Ground-state phase diagram of the 3-state Potts model on the square bilayer

The infinite square bilayer consists of the integer points (x, y, z) with z = 0 or 1, with metric R² = x² + y² + z². Each site has one of 3 colours s, and H = Σ J δ(sᵢ, sⱼ), counting each pair once, with couplings labelled by symmetry class.

class | R² | example | pairs per site
1 | 1 | (0,0,0) to (1,0,0), Δz = 0 | 2
1′ | 1 | (0,0,0) to (0,0,1), Δz = ±1 | 1/2
2 | 2 | (0,0,0) to (1,0,1), Δz = ±1 | 2

Bound the ground-state energy per site, E₀, for all real J₁, J₁′ and J₂.

With spatial averages P = ⟨δ(sᵢ, sⱼ)⟩, the energy per site is E = 2J₁P₁ + (1/2)J₁′P₁′ + 2J₂P₂. An inequality that holds in every state of a small cluster can be averaged over all the cluster's symmetry images. That makes it a linear constraint on these moments in any configuration, periodic or not. Below, a, b, c, … are the values on a cluster's sites, in order, and brackets give the classes of their pairs.

On the right triangle a (0,0,0), b (1,0,0), c (0,0,1) [ab in class 1; ac in 1′; bc in 2], weights −1, 1, 1 give ⟨Σ N²⟩ = 3 − 2P₁ − 2P₁′ + 2P₂ ≥ 1, or L₁ = 1 − P₁ − P₁′ + P₂ ≥ 0. Here N is the total weight of the sites of one colour, and 3 integers with a given sum have the least Σ N² when as equal as possible.
On the sites of L₁, weights 1, −1, 1 give ⟨Σ N²⟩ = 3 − 2P₁ + 2P₁′ − 2P₂ ≥ 1, or L₂ = 1 − P₁ + P₁′ − P₂ ≥ 0.
On the sites of L₁, weights 1, 1, −1 give ⟨Σ N²⟩ = 3 + 2P₁ − 2P₁′ − 2P₂ ≥ 1, or L₃ = 1 + P₁ − P₁′ − P₂ ≥ 0.
On the square a (0,0,0), b (1,0,0), c (0,0,1), d (1,0,1) [ab, cd in 1; ac, bd in 1′; ad, bc in 2], unit weights give ⟨Σ N²⟩ = 4 + 4P₁ + 4P₁′ + 4P₂ ≥ 4+1+1, or L₄ = −1 + 2P₁ + 2P₁′ + 2P₂ ≥ 0.

These, with the obvious P₁ ≥ 0, P₁′ ≥ 0 and P₂ ≥ 0, enclose a polytope with 7 vertices. As E is linear, its least value at a vertex bounds E₀ from below.

vertex | k with Lₖ = 0 | P₁ | P₁′ | P₂ | E
I | 1, 2, 3 | 1 | 1 | 1 | (4J₁ + J₁′ + 4J₂)/2
II | 1, 2 | 1 | 0 | 0 | 2J₁
III | 4 | 1/2 | 0 | 0 | J₁
IV | 1, 3 | 0 | 1 | 0 | J₁′/2
V | 4 | 0 | 1/2 | 0 | J₁′/4
VI | 2, 3 | 0 | 0 | 1 | 2J₂
VII | 4 | 0 | 0 | 1/2 | J₂

Periodic structures realize these:
I: colour 1 everywhere.
II: colour 1 where z ≡ 1 mod 2; otherwise colour 2 (2-site cell).
III: colour 1 at (0,0,0); colour 2 at (0,1,0); otherwise colour 3, with periods (1,1,0), (1,−1,0) (4-site cell).
IV: colour 1 where x + y ≡ 0 mod 2; otherwise colour 2 (4-site cell).
V: colour 1 at (0,0,0); colour 2 at (0,0,1); otherwise colour 3, with periods (1,1,0), (1,−1,0) (4-site cell).
VI: colour 1 where x + y + z ≡ 0 mod 2; otherwise colour 2 (4-site cell).
VII: colour 1 at (0,0,0); colour 2 at (0,1,1); otherwise colour 3, with periods (1,1,0), (1,−1,0) (4-site cell).

As all 7 are realized, the bound is always exact. A realized vertex is a ground state wherever no adjacent vertex (in brackets) is lower:
I: J₁′ + 4J₂ ≤ 0 (II), J₁ + J₂ ≤ 0 (IV), 4J₁ + J₁′ ≤ 0 (VI).
II: J₁′ + 4J₂ ≥ 0 (I), J₁ ≤ 0 (III), J₁′ ≥ 4J₁ (IV), J₂ ≥ J₁ (VI).
III: J₁ ≥ 0 (II), J₁′ ≥ 4J₁ (V), J₂ ≥ J₁ (VII).
IV: J₁ + J₂ ≥ 0 (I), 4J₁ ≥ J₁′ (II), J₁′ ≤ 0 (V), 4J₂ ≥ J₁′ (VI).
V: 4J₁ ≥ J₁′ (III), J₁′ ≥ 0 (IV), 4J₂ ≥ J₁′ (VII).
VI: 4J₁ + J₁′ ≥ 0 (I), J₁ ≥ J₂ (II), J₁′ ≥ 4J₂ (IV), J₂ ≤ 0 (VII).
VII: J₁ ≥ J₂ (III), J₁′ ≥ 4J₂ (V), J₂ ≥ 0 (VI).

The last table starts from the box in which each moment has its own range, and admits the Lₖ by cluster size. It counts the region's vertices and those that a structure realizes. The searches whose results were kept took 0.5 s.

inequalities | vertices | realized | relative volume
none | 8 | 4 | 2.09
up to 3 sites | 5 | 4 | 1.04
up to 4 sites | 7 | 7 | 1.00